Two qubits with YY coupling, and one mode with transverse coupling

With Pauli matrices X, Y, Z and an untruncated oscillator a, in units of a's quantum,
H = 1.5(Z₁ + Z₂) + Y₁Y₂ + a†a + 0.5(X₁ − X₂)(a + a†).
Bound the ground energy E from below, by sums of squares and by constraints on the ground state's moments.

Bounds are rounded outwards (lower ones down, upper ones up). Gaps and percentages come from the printed numbers, unless stated otherwise.

H is real and commutes with Z₁Z₂(−1)^(a†a) and the relabelling (2 → 1, 1 → 2, a → −a). A Ritz state with up to 8 quanta gives E ≤ −3.29242651, which is S ≈ 0.130 below the uncoupled level at −3.162. Dropping the square A†A with A = 0.5(X₁ − X₂) + a leaves −0.5 + 1.5(Z₁ + Z₂) + 0.5X₁X₂ + Y₁Y₂, so E ≥ −3.5414, a gap of 1.9 S.

Any other squares A†A may be dropped too, if what remains acts on the qubits alone. Letting A combine a, a† and qubit operators of the same symmetry gives −3.2937, closing 99% of that gap. Further terms in A, the best pair first, with the runners-up in brackets:
X₁X₂a and X₁X₂a†: −3.29272, 99.9% closed (in their place, the pair with Z₁Z₂a would reach about −3.29286 and that with Y₁Y₂a −3.29308).

Pruned and rounded, such a certificate is H = R + Σ Qᵢⱼvᵢ†vⱼ, with Q positive semidefinite and given by its lower triangle:
v = (X₁ − X₂, i(Y₁ − Y₂), i(Y₁Z₂ − Z₁Y₂), a, a†),
Q = [0.419; −0.354, 0.325; −0.112, 0.102, 0.033; 0.337, −0.164, −0.052, 0.908; 0.163, −0.164, −0.052, 0, 0.092].
Expanding reproduces H's terms with oscillators, here up to adjoints and relabelling:
X₁a: 0.337 + 0.163 = 0.5
a†a: 0.908 + 0.092 = 1
iY₁a: 0.164 − 0.164 = 0
iY₁Z₂a: 0.052 − 0.052 = 0
What remains is R = −1.646 + 0.588(Z₁ + Z₂) + 0.904X₁X₂ + 1.202Y₁Y₂ − 0.448Z₁Z₂, whose lowest eigenvalue gives E ≥ −3.308. This short version closes 94% of the first gap.

Allowing every A that is linear in the oscillator is the same as minimizing ⟨H⟩ over moments of degree 2 with all ⟨A†A⟩ ≥ 0, and gives −3.292453. An eigenstate also has ⟨[H, O]⟩ = 0, which that optimum violates. For example, with shares from unrounded bounds:
[H, X₁a] = −0.5 + 0.5X₁X₂ − X₁a + 3iY₁a − 2iZ₁Y₂a has the mean 2.3e-4. Imposed alone, it closes under 1% of what is left.
[H, X₁X₂a²] = X₁a − X₂a − 2X₁X₂a² + 3i(X₁Y₂a² + Y₁X₂a²) has the mean 5.8e-4. Imposed alone, it closes under 1% of what is left.
[H, iY₁Z₂a] = −0.5(Y₁Y₂ + Z₁Z₂) − 2X₂a + 3X₁Z₂a − iY₁Z₂a − Y₁Y₂a² − Y₁Y₂a†a − Z₁Z₂a² − Z₁Z₂a†a has the mean 2.4e-4. Imposed alone, it closes under 1% of what is left.
A ground state has ⟨O†[H, O]⟩ ≥ 0 as well, since O cannot lower its energy. One case limits the fourth moment:
O = a²: ⟨X₁a†²a − X₂a†²a + 2a†²a²⟩ ≤ 0.

In the table O runs over the products whose commutator fits the degree, and ⟨Oᵢ†[H, Oⱼ]⟩ is a positive matrix.
constraints | moments | lower bound | gap/S | time
degree 2: squares | 19 | −3.292453 | 2.0e-4 | 10 ms
and [H, O] | 19 | −3.2924364 | 7.6e-5 | 10 ms
and O†[H, O] | 19 | −3.2924364 | 7.6e-5 | 30 ms
degree 4: squares alone | 44 | −3.292453 | 2.0e-4 | 20 ms
and O†[H, O] for O = a² | 44 | −3.2924312 | 3.6e-5 | 30 ms
and [H, O] | 44 | −3.2924285 | 1.5e-5 | 30 ms
and O†[H, O] | 44 | −3.29242654* | 2.3e-7 | 70 ms
*Proved, but the solver was too inaccurate to tell whether these constraints give more.
Squares of degree 4 alone gain nothing, as their quartic terms cannot cancel. The solver's residuals are bounded with the ground state's ‖aᵏψ‖ ≤ 1, which follows from taking those powers for O. Maximizing ⟨H⟩ under the last row's constraints gives E ≤ −3.2924265 with no trial state.

With ⟨H⟩ held below the Ritz bound, the sixth row encloses these moments of the equal mixture of ground states:
moment | first row's optimum (uncertified) | proved
⟨Z₁⟩ | −0.919 | [−0.9187, −0.9185]
⟨Y₁Y₂⟩ | −0.291 | [−0.2911, −0.2910]
⟨X₁a⟩ | −0.159 | [−0.1590, −0.1589]
⟨a²⟩ | 0.159 | [0.1589, 0.1590]
⟨a†a⟩ | 0.072 | [0.0723, 0.0724]